Effective mass along ∇x from the ground state's density, in a rectangular lattice with plane group p2mg

In the infinite continuum, H = −∇² + (∇²√ρ)/√ρ has ground state √ρ, where

ρ = 1 − 0.7 C₁ − 0.35 C₂
C₁ = sin x sin y
C₂ = sin x sin 2y

The coordinates are the phases of the reciprocal basis vectors, in which ∇² = ∂x² + 0.75∂y². For small k along ∇x the lowest band is φ|k|². Bound φ = m/m*, which is also a mean-field condensate's superfluid fraction at this density.

Bounds are rounded outwards (lower ones down, upper ones up). Percentages come from the printed numbers.

For periodic u, the state √ρ exp(iκ(x + u)) has energy κ²J, where J = ⟨ρ|∇(x + u)|²⟩ is a mean over the cell. The best u is exact to order κ², so φ = min J. Subdividing the cell proves 0.09 ≤ ρ ≤ 1.91, so φ ≥ 0.09. By Cauchy–Schwarz, any conserved current also gives a lower bound. A uniform one gives φ ≥ 1/⟨1/ρ⟩ ≥ 0.74, and straight streamlines (Leggett) the mean of each line's harmonic mean, φ ≥ 0.80. At fixed x, ρ averages to 1, so no u(x) improves on φ ≤ 1.

Any u has a residual r = ∇·ρ∇(x + u), and correcting it would lower J by exactly ⟨r (−∇·ρ∇)⁻¹ r⟩. Replacing ρ there by its extremes puts the minimum between J − R/0.09 and J − R/1.91, where R = ⟨r (−∇²)⁻¹ r⟩. These seven waves are needed, with −∇²f = tf:

wave | t | mean square
f₁ = cos x sin y | 1.75 | 1/4
f₂ = cos x sin 2y | 4 | 1/4
f₃ = sin 2x | 4 | 1/2
f₄ = sin 2x cos y | 4.75 | 1/4
f₅ = sin 2x cos 2y | 7 | 1/4
f₆ = sin 2x cos 3y | 10.75 | 1/4
f₇ = sin 2x cos 4y | 16 | 1/4

∇x·∇C₁ = f₁ and ∇x·∇C₂ = f₂. So u = 0 has r = −0.7 f₁ − 0.35 f₂ and R = 0.7²×(1/4)/1.75 + 0.35²×(1/4)/4 ≈ 0.07766, giving 0.137 ≤ φ ≤ 0.960, which gains nothing from below. Next vary u in f₁ and f₂.

−∇·(C₁∇f₁) = (1/2) f₃ − (7/8) f₅
−∇·(C₂∇f₁) = (5/16) f₄ − (17/16) f₆
−∇·(C₁∇f₂) = (7/8) f₄ − (13/8) f₆
−∇·(C₂∇f₂) = (1/2) f₃ − 2 f₇

With coefficients c₁ and c₂, J = 1 + 0.35 c₁ + 0.175 c₂ + 0.4375 c₁² + c₂². Near its minimum, u = −0.4 f₁ − 0.09 f₂ has J ≈ 0.9224 and
r = 0.01 f₂ − 0.15575 f₃ − 0.098875 f₄ + 0.245 f₅ + 0.251125 f₆ + 0.063 f₇.
Then R ≈ 0.00723 (its largest parts being 42% from f₃, 30% from f₅ and 20% from f₆), so 0.842 ≤ φ ≤ 0.919. The best u has the symmetry of ∇x·∇ρ, and all such waves up to a cutoff give:

symmetrized waves in u | J ≤ | φ ≥ | φ ≤ | width/(1 − φ) | time
3 with t ≤ 4 | 0.920 | 0.867 | 0.917 | 57% | 2 ms
7 with t ≤ 9.75 | 0.916 | 0.891 | 0.915 | 27% | 0.7 ms
16 with t ≤ 19.75 | 0.9128 | 0.9085 | 0.9126 | 4.7% | 1 ms
36 with t ≤ 43 | 0.91201 | 0.91160 | 0.91199 | 0.44% | 1 ms
80 with t ≤ 94.75 | 0.911936 | 0.911911 | 0.911935 | 0.027% | 2 ms
176 with t ≤ 202.75 | 0.91192996 | 0.91192941 | 0.91192993 | 0.00059% | 3 ms

So 1.09657547 ≤ m*/m ≤ 1.09657611. Second order in ρ − 1 gives 1 − 0.07766, which is provably too high, by about 12% of 1 − φ. Along ∇y, φ lies in [0.9077, 0.9078], so that direction is heavier.

Changing the modulation gives:

ρ | second order | certified φ
1 − 0.35 C₁ − 0.175 C₂ | 0.9806 | [0.9801, 0.9802]
1 − 0.35 C₂ | 0.9923 | [0.9922, 0.9923]
1 − 0.7 C₁ | 0.9300 | [0.9243, 0.9244]